Weighted cluster bounds for the t–J model on the honeycomb lattice at n = 1/3

Spin-½ electrons move on an infinite two-dimensional lattice with sites A and B in each cell, and the operators c are projected so that no site is doubly occupied. Each cell's bonds, with the far end's cell offset in brackets, are A–B, B–A(1,0), B–A(0,1). Each site has three bonds.

  H = Σ_bonds [−t T_ij + J(S_i·S_j − (1/4) n_i n_j)],

with T_ij = Σ_σ (c†_iσ c_jσ + h.c.), n_i = n_i↑ + n_i↓ and S_i the spin at i. Here t = 1 and J = 0.4. There are n = 1/3 electrons per site, or 2/3 per cell, and e is the ground-state energy per site. How well do clusters of 2 to 10 sites bound e from below?

Bounds are rounded outwards (lower ones down, upper ones up), and a tiny safety margin can shift even round values. Unless stated otherwise, gaps and percentages come from the printed numbers.

Single bonds. First write H as a sum of two-site operators h.
  3 per cell: h = −T_12 + 0.4 S_1·S_2 − 0.1 n_1 n_2. With N = 0 to 2 electrons the lowest levels are 0, −1 and −0.4.
A bond holds N = 2/3 on average, and the cheapest mixture has N = 0 and 1, with weights 1/3 and 2/3, so e ≥ 3/2 × [1/3 × (0) + 2/3 × (−1)] = −1.0000.

Upper bounds come from trial states. Uncorrelated sites, filled at random, have energy −1/60. A Fermi sea with one fixed spin direction on each site (a net spin of 0.17 per site) gives e ≤ −0.6536. Separate strips holding 11/12 of the bonds, in matrix-product states of bond dimension 120, give e ≤ −0.6617. A gap is the distance from a lower bound to −0.6617, relative to the energy −1/60 + 0.6617 ≈ 0.6450 gained over the uncorrelated sites.

Anderson's clusters. Averaging a ground state over the lattice's symmetries keeps its energy and gives equivalent terms equal means. All sites are equivalent. So if a cluster operator h has the same total coefficient, for each type of term, as one cell of H − μ Σ n_i, then 2e − (2/3)μ = ⟨h⟩, which is at least the lowest level λ of h over all sectors of particle number and Sᶻ. Each bound has its own best μ, and a cluster's means refer to a mixture of the lowest states of h with the right density. The table gives the lower bound on e when each total is shared equally, and when the shares are optimized. Sites are named by position, so B10 is site B of cell (1,0).
row | sites | shape | bonds | largest sector | equal weights | optimized | gap | seconds
(a) | A00 B00 A01 | path | 2 | 6 | −1.0607 | −1.0001 | 52% | <0.1
(b) | A00 B00 A01 A10 | star | 3 | 12 | −0.9457 | −0.8830 | 34% | <0.1
(c) | A01 B01 A10 B10 A11 | path | 4 | 30 | −0.9209 | −0.8843 | 35% | <0.1
(d) | A00 B00 A01 B01 A10 | tree | 4 | 30 | −0.9272 | −0.8642 | 31% | <0.1
(e) | B00 A01 B01 A10 B10 A11 | 6-ring | 6 | 90 | −0.8843 | −0.8843 | 35% | <0.1
(f) | A01 B01 A02 B10 A11 B11 | tree | 5 | 90 | −0.9515 | −0.8521 | 30% | 0.2
(g) | A00 B00 A01 B01 A10 B10 A11 | 6-ring, one dangling site | 7 | 210 | −0.8514 | −0.8285 | 26% | 0.2
(h) | A01 B01 A02 B02 B10 A11 B11 | tree | 6 | 210 | −0.9049 | −0.8295 | 26% | 0.3
(i) | A01 B01 A02 B02 B10 A11 B11 A12 | 6-ring, two dangling sites | 8 | 560 | −0.8375 | −0.7985 | 21% | 0.5
(j) | A01 B01 A02 A10 B10 A11 B11 A20 | tree | 7 | 560 | −0.8996 | −0.8117 | 23% | 0.5
(k) | A01 B01 A02 B02 B10 A11 B11 A12 A21 | 6-ring, three dangling sites | 9 | 1680 | −0.8354 | −0.7834 | 19% | 1
(l) | B00 A01 B01 A02 B02 A10 B10 A11 B11 A12 | two 6-rings | 11 | 4200 | −0.8091 | −0.7848 | 19% | 2
(m) | A01 B01 A02 B02 B10 A11 B11 A12 B12 A21 | 6-ring, four dangling sites | 10 | 4200 | −0.8328 | −0.7753 | 18% | 5
With equal weights (f), (h) and (j) each lose to some smaller cluster. Optimized, (i) with 8 sites beats every equal-weight row. At equal size, optimized (f) beats (e) and (m) beats (l) despite having fewer bonds.

Number the sites as listed, from 1. Row (b) has bonds 12 23 24. Its optimized weights, at μ = −1.49, round to
  h = −3(T_12 + T_23 + T_24)/3 + 1.2(S_1·S_2 + S_2·S_3 + S_2·S_4)/3 − 0.3(n_1 n_2 + n_2 n_3 + n_2 n_4)/3 + 1.18(n_1 + n_3 + n_4)/3 + 1.8 n_2.
With 0, 1, 2, … electrons the lowest levels are about 0.00, −0.773, −0.772, −0.13, 2.18. The proved minimum gives e ≥ [−0.7728 − 1.49 × 2/3]/2 ≥ −0.8831. A separate certificate, not shown, has less rounded coefficients, and its own minimum over all particle numbers gives −0.8830.

Row (d) has bonds 12 23 25 34. Its optimized weights, at μ = −1.8, round to
  h = −0.89(T_12 + T_25)/2 − 1.41 T_23 − 0.7 T_34 − 0.07(S_1·S_2 + S_2·S_5)/2 + 0.79 S_2·S_3 + 0.48 S_3·S_4 + 0.74(n_1 n_2 + n_2 n_5)/2 − 0.73 n_2 n_3 − 0.31 n_3 n_4 + 0.18(n_1 + n_5)/2 + 1.36 n_2 + 1.53 n_3 + 0.53 n_4.
The levels are about 0.00, −0.528, −0.529, −0.24, 0.44, 2.63. The proved minimum gives e ≥ [−0.5287 − 1.8 × 2/3]/2 ≥ −0.8644. A separate certificate with less rounded coefficients gives −0.8642.

Row (f) has bonds 12 23 25 45 56. Its optimized weights, at μ = −1.74, round to
  h = −0.57(T_12 + T_23 + T_45 + T_56)/4 − 2.43 T_25 + 1.6(S_1·S_2 + S_2·S_3 + S_4·S_5 + S_5·S_6)/4 − 0.4 S_2·S_5 + 3.82(n_1 n_2 + n_2 n_3 + n_4 n_5 + n_5 n_6)/4 − 4.12 n_2 n_5 − 0.48(n_1 + n_3 + n_4 + n_6)/4 + 3.96(n_2 + n_5)/2.
The levels are about 0.00, −0.545, −0.544, −0.49, −0.542, 0.64, 2.35. The proved minimum gives e ≥ [−0.5455 − 1.74 × 2/3]/2 ≥ −0.8528. A separate certificate with less rounded coefficients gives −0.8521.

Row (k) has bonds 12 23 26 34 48 56 67 78 79. In its certificate, at μ = −1.29, h is the sum over rows of the coefficient times the average of the operators.
operators | equal share | mean at equal shares (uncertified) | optimized coefficient, rounded
T_ij, total −3:
  T_12, T_79 | 2/9 | 0.59 | −0.43
  T_23, T_78 | 2/9 | 0.56 | −0.64
  T_26, T_67 | 2/9 | 0.49 | −1.23
  T_34, T_48 | 2/9 | 0.56 | −0.45
  T_56 | 1/9 | 0.45 | −0.25
S_i·S_j, total 1.2:
  S_1·S_2, S_7·S_9 | 2/9 | −0.01 | 0.44
  S_2·S_3, S_7·S_8 | 2/9 | −0.06 | 0.08
  S_2·S_6, S_6·S_7 | 2/9 | −0.02 | 0.39
  S_3·S_4, S_4·S_8 | 2/9 | −0.01 | 0.18
  S_5·S_6 | 1/9 | −0.004 | 0.11
n_i n_j, total −0.3:
  n_1 n_2, n_7 n_9 | 2/9 | 0.03 | 0.25
  n_2 n_3, n_7 n_8 | 2/9 | 0.09 | −0.07
  n_2 n_6, n_6 n_7 | 2/9 | 0.13 | −0.28
  n_3 n_4, n_4 n_8 | 2/9 | 0.05 | −0.35
  n_5 n_6 | 1/9 | 0.01 | 0.15
n_i, total 2.58:
  n_1, n_9 | 2/9 | 0.24 | 0.09
  n_2, n_7 | 2/9 | 0.46 | 1.05
  n_3, n_8 | 2/9 | 0.35 | 0.47
  n_4 | 1/9 | 0.36 | 0.26
  n_5 | 1/9 | 0.14 | 0.01
  n_6 | 1/9 | 0.40 | 0.7
The levels are about 0.00, −0.47, −0.701, −0.707, −0.705, −0.62, −0.46, −0.16, 0.46, 1.72. The proved minimum gives e ≥ [−0.7073 − 1.29 × 2/3]/2 ≥ −0.7837. A separate certificate with less rounded coefficients gives −0.7834. Equal weights let ⟨n_2⟩ exceed ⟨n_5⟩ by 0.32, and the optimum brings both to about 0.33.

Reweighting (k) gains 0.0520, or 30% of its gap at equal weights. By the unrounded bounds of separate runs, reweighting only n_i gives 62% of that gain, only n_i n_j gives 60%, only S_i·S_j gives 12% and only T_ij gives 11%. Reweighting all but n_i gives 75%, all but n_i n_j gives 99%, all but S_i·S_j gives 99% and all but T_ij gives 85%.

The gap 0.1217 of (k) splits among the terms of H by the difference of their uncertified means:
term | coefficient per site | mean in the bound | in the best trial state | part of the gap
T_ij | −1.5 | 0.5079 | 0.4280 | 0.1199
S_i·S_j | 0.6 | −0.0221 | −0.0165 | 0.0034
n_i n_j | −0.15 | 0.0551 | 0.0661 | −0.0017
These approximate parts add up to 0.1216.

Result: −0.7753 ≤ e ≤ −0.6617, a gap of 18%. The lower bound comes from row (m), by a separate certificate that is not shown. The best mean-field energy found, −0.6536, is too high by 0.0081 to 0.1217.